Proving the ground-state spin of a seven-site cluster with 13 bonds as a hopping varies

The seven sites have one orbital each, and the 13 bonds are 1–2–3–4–5–6, 1–4, 1–5, 1–7, 2–5, 3–6, 4–6, 4–7 and 5–7. The Hamiltonian is H = −t Σ hᵢⱼ + U Σ nᵢ↑nᵢ↓ + V Σ (nᵢ − 1)(nⱼ − 1), where hᵢⱼ = Σσ (c†ᵢσ cⱼσ + h.c.) hops along a bond. Here t = 1, U = 4 and V = 2 on the bonds, so energies are in units of t.

Let H(λ) be this Hamiltonian with the hopping on 5–6 multiplied by λ. E(S) is the finite model's lowest energy with eight electrons and total spin S. Which spin is lowest at each point of 0.6 ≤ λ ≤ 1.2?

Lower bounds are rounded down, intervals where the spin is proved are rounded inwards, and those that contain a crossing outwards. Percentages come from the printed intervals.

Values on a grid prove nothing in between, but each E is a minimum of functions linear in λ, and so is concave. It therefore lies above the chord through any two lower bounds, between their points, and below the straight line ⟨H(λ)⟩ of any one trial state, whose slope is that state's hopping energy on the scaled bonds per unit λ. The lower bounds below come from verified Cholesky factorizations (the numbers of multiplets are 490 for S = 0 and 588 for S = 1; 0.5 s in all), and the lines from the lowest state at each point, rounded upwards.

λ | E(0) ≥ | line above E(0) | E(1) ≥ | line above E(1) | other spins ≥
0.6 | −3.6776 | −3.4041 − 0.4556λ | −3.7411 | −3.4734 − 0.446λ | −2.1742
0.8 | −3.8323 | −2.8638 − 1.2104λ | −3.8453 | −3.3683 − 0.596λ | −2.1829
0.82 | −3.8569 | −2.8317 − 1.25λ | −3.8574 | −3.3561 − 0.6111λ | −2.1846
1.2 | −4.3879 | −2.6045 − 1.4861λ | −4.1438 | −3.0691 − 0.8955λ | −2.2604

The lines above E(1) from λ = 0.6 and 0.8 meet at λ ≈ 0.7007, at a height of −3.7859. The nearest rival chord, under E(0), is at −3.7555 there and clears both ends too, so S = 1 on that whole interval. Between λ = 0.6 and 0.8, the chord under E(0) minus the line −3.4734 − 0.446λ above E(1) goes from 0.0634 to −0.0021, which gives S = 1 from 0.6 up to 0.793. The points were chosen one at a time, each near the middle of a long stretch that was still open. Using every interval's chords and the lines from its two ends, they decide this much:

point added | proved | share of the range left open
0.6 and 1.2 | S = 1 on (0.6, 0.685); S = 0 on (0.901, 1.2) | 36%
0.8 | S = 1 on (0.6, 0.816); S = 0 on (0.829, 1.2) | 2.2%
0.82 | S = 1 on (0.6, 0.8203); S = 0 on (0.8215, 1.2) | 0.20%

The triplet and the singlet cross somewhere in 0.8203 ≤ λ ≤ 0.8215. At λ = 0.82 their lines' slopes are −0.6111 and −1.25, so raising λ favours the singlet.